Valence bonds for a Heisenberg magnet on a sawtooth ring of three triangles

Site i has spin sᵢ and spin vector Sᵢ (ħ = 1). Enclose the lowest level E₀ of total spin 0, for
  (a) H = 3S₁·S₂ + 4S₁·S₃ + 4S₁·S₅ + 3S₁·S₆ + 3S₂·S₃ + 3S₃·S₄ + 4S₃·S₅ + 3S₄·S₅ + 3S₅·S₆, with all spins 1/2
  (b) H = 2S₁·S₂ + S₁·S₃ + S₁·S₅ + 2S₁·S₆ + 2S₂·S₃ + 2S₃·S₄ + S₃·S₅ + 2S₄·S₅ + 2S₅·S₆, with all spins 1/2
  (c) H = 2S₁·S₂ + 3S₁·S₃ + 3S₁·S₅ + 2S₁·S₆ + 2S₂·S₃ + 2S₃·S₄ + 3S₃·S₅ + 2S₄·S₅ + 2S₅·S₆, with all spins 1/2

(a) Let (i j) be the singlet ↑ᵢ↓ⱼ − ↓ᵢ↑ⱼ. A basis is a = (1 2)(3 4)(5 6), b = (1 6)(2 3)(4 5), c = (1 2)(3 6)(4 5), d = (1 4)(2 3)(5 6), e = (1 6)(2 5)(3 4). The operator Tᵢⱼ = ½ − 2Sᵢ·Sⱼ is 1 minus the swap, and crossed bonds reduce by (1 3)(2 4) = (1 2)(3 4) + (1 4)(2 3). It turns a, b, c, d, e into
  T₁₂: 2a, −c, 2c, −a, −a
  T₁₃: a + d, b + c, b + c, a + d, −a − b − c − d
  T₁₅: a + e, b + d, −a − b − d − e, b + d, a + e
  T₁₆: −e, 2b, −b, −b, 2e
  T₂₃: −d, 2b, −b, 2d, −b
  T₃₄: 2a, −e, −a, −a, 2e
  T₃₅: a + c, b + e, a + c, −a − b − c − e, b + e
  T₄₅: −c, 2b, 2c, −b, −b
  T₅₆: 2a, −d, −a, 2d, −a
Here H = 15/2 + K/2 with K = −3T₁₂ − 4T₁₃ − 4T₁₅ − 3T₁₆ − 3T₂₃ − 3T₃₄ − 4T₃₅ − 3T₄₅ − 3T₅₆, and
  Ka = −30a − c − d − e
  Kb = −30b − c − d − e
  Kc = 6a + 6b − 20c + 4d + 4e
  Kd = 6a + 6b + 4c − 20d + 4e
  Ke = 6a + 6b + 4c + 4d − 20e

The characteristic polynomial is x⁵ + 120x⁴ + 5688x³ + 132840x² + 1524096x + 6842880 = (x + 24)²(x + 30)(x² + 42x + 396). The factor x² + 42x + 396 first vanishes at −21 − 3√5 ≈ −27.71. The lowest root is −30. Hence E₀ = −15/2 = −7.5. The best single pairing, (1 2)(3 4)(5 6), has −27/4, so resonance supplies about 10% of E₀. An eigenvector is −a + b.

(b) Here H = 15/4 + K/2 with K = −2T₁₂ − T₁₃ − T₁₅ − 2T₁₆ − 2T₂₃ − 2T₃₄ − T₃₅ − 2T₄₅ − 2T₅₆, and
  Ka = −15a + c + d + e
  Kb = −15b + c + d + e
  Kc = 4a + 4b − 10c + d + e
  Kd = 4a + 4b + c − 10d + e
  Ke = 4a + 4b + c + d − 10e

The characteristic polynomial is x⁵ + 60x⁴ + 1398x³ + 15740x² + 85041x + 174240 = (x + 11)²(x + 15)(x² + 23x + 96). The lowest root is −23/2 − √145/2 ≈ −17.5208. Hence E₀ = −2 − √145/4 ≈ −5.0104. The best single pairing, (1 6)(2 3)(4 5), has −9/2, so resonance supplies about 10% of E₀.

(c) Here H = 21/4 + K/2 with K = −2T₁₂ − 3T₁₃ − 3T₁₅ − 2T₁₆ − 2T₂₃ − 2T₃₄ − 3T₃₅ − 2T₄₅ − 2T₅₆, and
  Ka = −21a − c − d − e
  Kb = −21b − c − d − e
  Kc = 4a + 4b − 14c + 3d + 3e
  Kd = 4a + 4b + 3c − 14d + 3e
  Ke = 4a + 4b + 3c + 3d − 14e

The characteristic polynomial is x⁵ + 84x⁴ + 2790x³ + 45716x² + 368577x + 1165248 = (x + 17)²(x + 21)(x² + 29x + 192). The factor x² + 29x + 192 first vanishes at −29/2 − √73/2 ≈ −18.77. The lowest root is −21. Hence E₀ = −21/4 = −5.25. The best single pairing, (1 2)(3 4)(5 6), has −9/2, so resonance supplies about 14% of E₀. An eigenvector is −a + b.